Keeping one direction of a positive remainder for a linear rotor in an axial field

(a) A linear rotor has H = L² + V with V = 10 cos²θ − 4 cos³θ, in units of its rotational constant. E₀ is its lowest energy with L_z = 1. Compare V with a solvable potential, then improve that bound by the Cauchy–Schwarz inequality.
(b) As in (a), with V = 16 cos²θ − 4 cos³θ.

Bounds are rounded outwards (lower ones down, upper ones up). Percentages come from the rounded numbers as printed.

(a) Writing ψ = f(θ) sin θ e^(iϕ) turns H into −∇² + V on f, where ∇²f = f″ + 3f′ cot θ, with weight sin³θ, and V gains the constant 2. With c = cos θ ∈ [−1, 1] and the constant 2 included, V = −4c³ + 10c² + 2.

Without V, H₀ has the levels n(n + 3), with φ = 1 at energy e₀ = 0 and a gap Δ = 4 above it. The remainder P = V − 2 is nonnegative,
  V − 2 = 10c² − 4c³ = c²(10 − 4c) ≥ 0
and dropping it gives E₀ ≥ 2.

Keep instead P ≥ |Pφ⟩⟨Pφ|/⟨P⟩ and H₀ ≥ e₀ + Δ(1 − |φ⟩⟨φ|). Their sum exceeds e₀ by at least the lower eigenvalue δ of a 2 × 2 matrix on the span of φ and Pφ, with trace Δ + ⟨P²⟩/⟨P⟩ and determinant Δ⟨P⟩. Averaging over the normalized measure, ⟨cⁿ⁺²⟩/⟨cⁿ⟩ = (n + 1)/(n + 5) and odd moments vanish, so ⟨c²⟩ = 1/5, ⟨c⁴⟩ = 3/35 and ⟨c⁶⟩ = 1/21. Then
  ⟨P⟩ = ⟨−4c³ + 10c²⟩ = 2
  ⟨P²⟩ = ⟨16c⁶ − 80c⁵ + 100c⁴⟩ = 16/21 + 60/7 = 28/3
  trace = 4 + (28/3)/2 = 26/3 and determinant = 8
so E₀ ≥ 2 + δ = 2 + 13/3 − √((13/3)² − 8) = 19/3 − √97/3 > 3.050. From above, φ itself gives E₀ ≤ 2 + 2 = 4.

Take f = 1 + c/4 − c²/2, so that f′ = (c − 1/4) sin θ. With the same moments,
  norm = ⟨c⁴/4 − c³/4 − 15c²/16 + c/2 + 1⟩ = 3/140 − 3/16 + 1 = 467/560
  kinetic = ⟨−c⁴ + c³/2 + 15c²/16 − c/2 + 1/16⟩ = −3/35 + 3/16 + 1/16 = 23/140
  potential = ⟨−c⁷ + 7c⁶/2 + 5c⁵/4 − 87c⁴/8 + c³/2 + 65c²/8 + c + 2⟩ = 1/6 − 261/280 + 13/8 + 2 = 1201/420
and E₀ ≤ (23/140 + 1201/420)/(467/560) = 5080/1401 < 3.626.

So 3.050 ≤ E₀ ≤ 3.626, a gap of 16% of the height above the bottom of the well. Numerically (uncertified) E₀ ≈ 3.5971. On the same scale the lower bounds 2.000 and 3.050 miss it by 44% and 15%, and the upper bounds 4.000 and 3.626 by 11% and 0.80%. The projection recovers 66% of what dropping P lost.

(b) With c = cos θ ∈ [−1, 1] and the constant 2 included, V = −4c³ + 16c² + 2.

Without V, H₀ has the levels n(n + 3), with φ = 1 at energy e₀ = 0 and a gap Δ = 4 above it. The remainder P = V − 2 is nonnegative,
  V − 2 = 16c² − 4c³ = c²(16 − 4c) ≥ 0
and dropping it gives E₀ ≥ 2.

Averaging over the normalized measure, ⟨cⁿ⁺²⟩/⟨cⁿ⟩ = (n + 1)/(n + 5) and odd moments vanish, so ⟨c²⟩ = 1/5, ⟨c⁴⟩ = 3/35 and ⟨c⁶⟩ = 1/21. Then
  ⟨P⟩ = ⟨−4c³ + 16c²⟩ = 16/5
  ⟨P²⟩ = ⟨16c⁶ − 128c⁵ + 256c⁴⟩ = 16/21 + 768/35 = 2384/105
  trace = 4 + (2384/105)/(16/5) = 233/21 and determinant = 64/5
so E₀ ≥ 2 + δ = 2 + 233/42 − √((233/42)² − 64/5) > 3.30. From above, φ itself gives E₀ ≤ 2 + 16/5 = 26/5 = 5.2.

Take f = 1 − c², so that f′ = 2c sin θ. With the same moments,
  norm = ⟨c⁴ − 2c² + 1⟩ = 3/35 − 2/5 + 1 = 24/35
  kinetic = ⟨−4c⁴ + 4c²⟩ = −12/35 + 4/5 = 16/35
  potential = ⟨−4c⁷ + 16c⁶ + 8c⁵ − 30c⁴ − 4c³ + 12c² + 2⟩ = 16/21 − 18/7 + 12/5 + 2 = 272/105
and E₀ ≤ (16/35 + 272/105)/(24/35) = 40/9 < 4.45.

So 3.30 ≤ E₀ ≤ 4.45, a gap of 26% of the height above the bottom of the well. Numerically (uncertified) E₀ ≈ 4.373. On the same scale the lower bounds 2.00 and 3.30 miss it by 54% and 25%, and the upper bounds 5.20 and 4.45 by 19% and 1.8%. The projection recovers 55% of what dropping P lost.